Blume–Capel model on the rhombohedral lattice of chains, with J₁, J₂, J₃ and D

The infinite rhombohedral lattice of chains consists of the integer points (x, y, z) with x − y ≡ z mod 3, with metric R² = 10x² + 10xy + 10y² + z². Each site has a spin S = 0 or ±1, and H = Σ J SᵢSⱼ + Σ D Sᵢ², counting each pair once, with couplings labelled by symmetry class.

class | R² | example | pairs per site
1 | 9 | (0,0,0) to (0,0,3) | 1
2 | 11 | (0,0,0) to (1,0,1) | 3
3 | 14 | (0,0,0) to (0,1,2) | 3

Bound the ground-state energy per site, E₀, for (J₁, J₂, J₃, D) = (−4, 2, 3, 6), (8, −7, 2, 13) and (8, 2, 3, 1).

With spatial averages Q = ⟨S²⟩ and C = ⟨SᵢSⱼ⟩, the energy per site is E = J₁C₁ + 3J₂C₂ + 3J₃C₃ + DQ. An inequality that holds in every state of a small cluster can be averaged over all the cluster's symmetry images. That makes it a linear constraint on these moments in any configuration, periodic or not. Below, a, b, c, … are the values on a cluster's sites, in order, and brackets give the classes of their pairs. Each step adds a constraint that the last optimum violates, and minimizes E again. The steps were picked from a wider search, with the final certificate known.

For (−4, 2, 3, 6), E = 6Q − 4C₁ + 6C₂ + 9C₃. Term by term, E ≥ −19 at the moments (Q, C₁, C₂, C₃) = (0, 1, −1, −1).
On the pair a (0,0,0), b (0,0,3) [in class 1], the integer N = b−a has ⟨N⟩ = 0 and ⟨N²⟩ = 2Q − 2C₁, so N(N−1) ≥ 0 gives L₁ = Q − C₁ ≥ 0. It was −1 at the last optimum; now linear programming gives E ≥ −15 at (0, 0, −1, −1).
On (0,0,0), (1,0,1) [in class 2], a² + b² + 2ab ≥ 0 in all 3² states, so L₂ = Q + C₂ ≥ 0. It was −1; now E ≥ −13 at (1, 1, −1, −1).
On the triangle a (0,0,0), b (1,0,1), c (0,1,2) [ab, bc in class 2; ac in 3], a² + c² + ab + 2ac + bc ≥ 0 in all 3³ states, so L₃ = Q + C₂ + C₃ ≥ 0. It was −1; now E ≥ −7 at (1, 1, 0, −1).
On (0,0,0), (1,0,1), (0,0,3) [ac in 1; ab in 2; bc in 3], a² + c² − ab − 2ac + bc ≥ 0 in all 3³ states, so L₄ = 2Q − 2C₁ − C₂ + C₃ ≥ 0. It was −1; now E ≥ −11/2 at (1, 1, −1/2, −1/2).
On the sites of L₃, ab + ac + bc ≥ −1 in all 3³ states, so L₅ = 1 + 2C₂ + C₃ ≥ 0. It was −1/2; now E ≥ −5 at (1, 1/2, 0, −1).
On the sites of L₄, −ab − ac + bc ≥ −1 in all 3³ states, so L₆ = 1 − C₁ − C₂ + C₃ ≥ 0. It was −1/2; now E ≥ −21/5 at (4/5, 3/5, −1/5, −3/5).
The certificate is E + 21/5 = (18/5)L₃ + (6/5)L₄ + (13/5)L₅ + (8/5)L₆, in which no term is negative. From above, a search of periodic cells suggests S = 0 where z ≡ 0, 5 mod 10; S = −1 for 1, 4, 7, 8; otherwise S = +1 (10-site cell). Per cell SᵢSⱼ sums to 6 over 10, −6 over 30 and −18 over 30 pairs, which matches the optimum, so E₀ = −21/5.
Relative to the ordering energy (a uniformly random configuration’s energy minus this one’s), 4 + 21/5 = 41/5, the gap went 180%, 132%, 107%, 34%, 16%, 9.8%, 0, and dropping one constraint reopens it to 34% (L₃), 3.7% (L₄), 16% (L₅) or 9.8% (L₆). For general couplings the multipliers are (6J₁ − 6J₂ + 12J₃ + 3D)/5 on L₃, (3J₂ + D − 3J₁ − 6J₃)/5 on L₄, (9J₂ − 4J₁ − 3J₃ − 2D)/5 on L₅ and (J₁ − 6J₂ + 12J₃ − 2D)/5 on L₆. Varying D alone, the proof holds for 0 ≤ D ≤ 10. Below 0 the structure is beaten by S = −1 where z ≡ 0, 1 mod 4; otherwise S = +1 (4-site cell), with moments (1, 0, 0, −1). Above 10 it is beaten by S = −1 where z ≡ 0 mod 3; S = +1 for 2; otherwise S = 0 (3-site cell), with moments (2/3, 2/3, −1/3, −1/3).

For (8, −7, 2, 13), E = 13Q + 8C₁ − 21C₂ + 6C₃. With L₁ to L₆, E ≥ −35 at (0, −1, 1, −1).
On the sites of L₂, (a−b)(a−b−1) ≥ 0 gives L₇ = Q − C₂ ≥ 0. It was −1; now E ≥ −22 at (1, −1, 1, −1).
On the sites of L₃, (2b−a−c)(2b−a−c−1) ≥ 0 gives L₈ = 3Q − 4C₂ + C₃ ≥ 0. It was −2; now E ≥ −23/2 at (1, −1, 1/2, −1).
On the sites of L₃, a² + 2b² + c² − 3ab + 2ac − 3bc ≥ 0 in all 3³ states, so L₉ = 2Q − 3C₂ + C₃ ≥ 0. It was −1/2; now E ≥ −10 at (1, −1, 1, 1).
On the sites of L₄, a² + c² − ab + 2ac − bc ≥ 0 in all 3³ states, so L₁₀ = 2Q + 2C₁ − C₂ − C₃ ≥ 0. It was −2; now E ≥ −17/2 at (1, −1, 1/2, −1/2).
On the sites of L₃, −ab + ac − bc ≥ −1 in all 3³ states, so L₁₁ = 1 − 2C₂ + C₃ ≥ 0. It was −1/2; now E ≥ −47/7 at (4/7, −6/7, 1/7, −5/7).
On the sites of L₁, a² + b² + 2ab ≥ 0 in all 3² states, so L₁₂ = Q + C₁ ≥ 0. It was −2/7; now E ≥ −17/3 at (2/3, −2/3, 1/3, −1/3).
The certificate is E + 17/3 = (5/2)L₉ + (13/6)L₁₀ + (17/3)L₁₁ + (11/3)L₁₂. Take S = −1 where z ≡ 0, 1 mod 6; S = +1 for 3, 4; otherwise S = 0 (6-site cell). Per cell SᵢSⱼ sums to −4 over 6, 6 over 18 and −6 over 18 pairs, which matches the optimum, so E₀ = −17/3.
Relative to the ordering energy, 26/3 + 17/3 = 43/3, the gap went 205%, 114%, 41%, 30%, 20%, 7.3%, 0, and dropping one constraint reopens it to 3.9% (L₉), 30% (L₁₀), 20% (L₁₁) or 7.3% (L₁₂). The simpler choice of S = −1 where x + z ≡ 0 mod 2; otherwise S = +1 (2-site cell) has moments (1, −1, 1/3, −1/3), so the certificate's nonzero term is L₉ = 2/3, and it lies (5/2)·(2/3) = 5/3 above the lower bound.

For (8, 2, 3, 1), E = Q + 8C₁ + 6C₂ + 9C₃. With L₁ to L₁₂, E ≥ −16 at (1, −1, 0, −1).
On the sites of L₄, ab + ac + bc ≥ −1 in all 3³ states, so L₁₃ = 1 + C₁ + C₂ + C₃ ≥ 0. It was −1; now E ≥ −59/7 at (4/7, −3/7, 1/7, −5/7).
On the sites of L₃, a² + c² − ab + 2ac − bc ≥ 0 in all 3³ states, so L₁₄ = Q − C₂ + C₃ ≥ 0. It was −2/7; now E ≥ −33/4 at (3/4, −3/4, 1/4, −1/2).
On the sites of L₄, a² + c² + ab + 2ac + bc ≥ 0 in all 3³ states, so L₁₅ = 2Q + 2C₁ + C₂ + C₃ ≥ 0. It was −1/4; now E ≥ −41/5 at (4/5, −3/5, 1/5, −3/5).
The certificate is E + 41/5 = (3/5)L₁₁ + (38/5)L₁₃ + (3/5)L₁₄ + (1/5)L₁₅. Take S = 0 where z ≡ 0 mod 5; S = −1 for 1, 2; otherwise S = +1 (5-site cell). Per cell SᵢSⱼ sums to −3 over 5, 3 over 15 and −9 over 15 pairs, which matches the optimum, so E₀ = −41/5.
Relative to the ordering energy, 2/3 + 41/5 = 133/15, the gap went 88%, 2.6%, 0.56%, 0, and dropping one constraint reopens it to 3.4% (L₁₁), 43% (L₁₃), 1.5% (L₁₄) or 0.56% (L₁₅). For general couplings the multipliers are (4J₁ − 9J₂ − 3J₃ − 2D)/5 on L₁₁, (6J₂ + 12J₃ − J₁ − 2D)/5 on L₁₃, (6J₂ + 12J₃ + 3D − 6J₁)/5 on L₁₄ and (3J₁ − 3J₂ − 6J₃ + D)/5 on L₁₅. Varying D alone, the proof holds for 0 ≤ D ≤ 5/2. Below 0 the structure is beaten by S = −1 where x + z ≡ 0 mod 2; otherwise S = +1 (2-site cell), with moments (1, −1, 1/3, −1/3).

The searches whose results were kept took 0.5 s.